Ground-state bootstrap of three planar rotors with gear-like coupling

The angles φⱼ have period 2π, and nⱼ = −i ∂/∂φⱼ has no cut-off. H = n₁² + n₂² + n₃² + V, with
  V = −4 cos 3φ₁ − 4 cos(2φ₁ + φ₃) − 4 cos 3φ₂ − 4 cos(2φ₂ + φ₃) − 4 cos 3φ₃.
Bound the ground energy E₀ on both sides.

Bounds are rounded outwards (lower ones down, upper ones up). Gaps and growth factors come from the printed numbers.

The ground state is invariant under (φ₁, φ₂, φ₃) → (−φ₁, −φ₂, −φ₃) and (φ₁, φ₂) → (φ₂, φ₁). For an angle θ, write i[H, θ] = 2κm with [θ, m] = i, and V′ = i[m, V]. The stationarity of m sin tθ is the recursion 2κt⟨m cos tθ m⟩ = ⟨V′ sin tθ⟩ − ½κt³⟨cos tθ⟩. For instance, at t = 1:
  θ = 3φ₁: κ = 9, m = (1/3)n₁, V′ = (12 sin 3φ₁ + 8 sin(2φ₁ + φ₃))/3
    ⟨m cos θ m⟩ = (12 + 8⟨cos(φ₁ − φ₃)⟩ − 27⟨cos 3φ₁⟩ − 12⟨cos 6φ₁⟩ − 8⟨cos(5φ₁ + φ₃)⟩)/108
  θ = 2φ₁ + φ₃: κ = 5, m = 0.4n₁ + 0.2n₃, V′ = 4.8 sin 3φ₁ + 4 sin(2φ₁ + φ₃) + 0.8 sin(2φ₂ + φ₃) + 2.4 sin 3φ₃
    ⟨m cos θ m⟩ = 0.2 + 0.24⟨cos(φ₁ − φ₃)⟩ − 0.25⟨cos(2φ₁ + φ₃)⟩ + 0.12⟨cos(2φ₁ − 2φ₃)⟩ + 0.04⟨cos(2φ₁ − 2φ₂)⟩ − 0.24⟨cos(5φ₁ + φ₃)⟩ − 0.2⟨cos(4φ₁ + 2φ₃)⟩ − 0.04⟨cos(2φ₁ + 2φ₂ + 2φ₃)⟩ − 0.12⟨cos(2φ₁ + 4φ₃)⟩
  θ = 3φ₃: κ = 9, m = (1/3)n₃, V′ = (4 sin(2φ₁ + φ₃) + 4 sin(2φ₂ + φ₃) + 12 sin 3φ₃)/3
    ⟨m cos θ m⟩ = (12 − 27⟨cos 3φ₃⟩ + 4⟨cos(2φ₁ − 2φ₃)⟩ + 4⟨cos(2φ₂ − 2φ₃)⟩ − 4⟨cos(2φ₁ + 4φ₃)⟩ − 4⟨cos(2φ₂ + 4φ₃)⟩ − 12⟨cos 6φ₃⟩)/108

For a real periodic F, H is the local energy ε = (H exp F)/exp F plus a positive form in the operators ∂ⱼ − ∂ⱼF. Take
  F = 0.33 cos 3φ₁ + 0.23 cos(2φ₁ + φ₃) + 0.33 cos 3φ₂ + 0.23 cos(2φ₂ + φ₃) + 0.37 cos 3φ₃
  ∂₁F = −0.99 sin 3φ₁ − 0.46 sin(2φ₁ + φ₃)
  ∂₂F = −0.99 sin 3φ₂ − 0.46 sin(2φ₂ + φ₃)
  ∂₃F = −0.23 sin(2φ₁ + φ₃) − 0.23 sin(2φ₂ + φ₃) − 1.11 sin 3φ₃
  ε = −1.86065 − 0.4554 cos(φ₁ − φ₃) − 0.4554 cos(φ₂ − φ₃) − 1.03 cos 3φ₁ − 2.85 cos(2φ₁ + φ₃) − 1.03 cos 3φ₂ − 2.85 cos(2φ₂ + φ₃) − 0.67 cos 3φ₃ − 0.2553 cos(2φ₁ − 2φ₃) − 0.0529 cos(2φ₁ − 2φ₂) − 0.2553 cos(2φ₂ − 2φ₃) + 0.49005 cos 6φ₁ + 0.4554 cos(5φ₁ + φ₃) + 0.13225 cos(4φ₁ + 2φ₃) + 0.0529 cos(2φ₁ + 2φ₂ + 2φ₃) + 0.2553 cos(2φ₁ + 4φ₃) + 0.49005 cos 6φ₂ + 0.4554 cos(5φ₂ + φ₃) + 0.13225 cos(4φ₂ + 2φ₃) + 0.2553 cos(2φ₂ + 4φ₃) + 0.61605 cos 6φ₃
A sum of squares proves ε ≥ −9.6, so E₀ ≥ −9.6.

At level L, an operator O combines products of up to L of V's exponentials, and of up to L − 1 with one nⱼ. Every state has ⟨O†O⟩ ≥ 0, and the ground state is stationary and has ⟨O†[H, O]⟩ ≥ 0 too. The least and greatest ⟨H⟩ that they allow bound E₀, by exactly checked semidefinite duals. The gap is from the lower bound to the best trial energy, relative to the energy gained from V, −E₀ ≈ 6.89.

L | operators | lower, from ⟨O†O⟩ alone | lower | upper | gap | seconds
1 | 14 | −9.18 | −8.45 | none | 0.23 | 0.1
2 | 94 | −6.984 | −6.947 | 1.79 | 0.0081 | 13

Trial states give E₀ ≤ −6.79 (a product state) and E₀ ≤ −6.891 (all |nⱼ| ≤ 13). With constraints left out at level 2:

restriction | lower | distance from the best trial energy grows by
no exponential multiplies an nⱼ | −7.20 | ×5.5
only multiples of one term's angle | −7.10 | ×3.7
no new operator uses 2φ₁ + φ₃ or 2φ₂ + φ₃ | −7.27 | ×6.8

The constraints bound other means too. The last two columns are uncertified.

mean of | certified at level 2, with ⟨H⟩ ≤ the trial energy | an optimum of ⟨O†O⟩ ≥ 0 at level 1 | product state
cos(2φ₁ + φ₃) | [0.704, 0.742] | 0.73 | 0.72
cos 3φ₁ | [0.543, 0.571] | 0.60 | 0.57
cos 3φ₃ | [0.482, 0.532] | 0.56 | 0.53
n₁² | [1.80, 1.99] | 1.31 | 1.95

Second-order perturbation theory gives −5.87, which is provably too high. The harmonic approximation min V + ½Σω, with min V ≈ −20 and ω ≈ 8.49, 10.20, 10.95, gives −5.18, which is provably too high.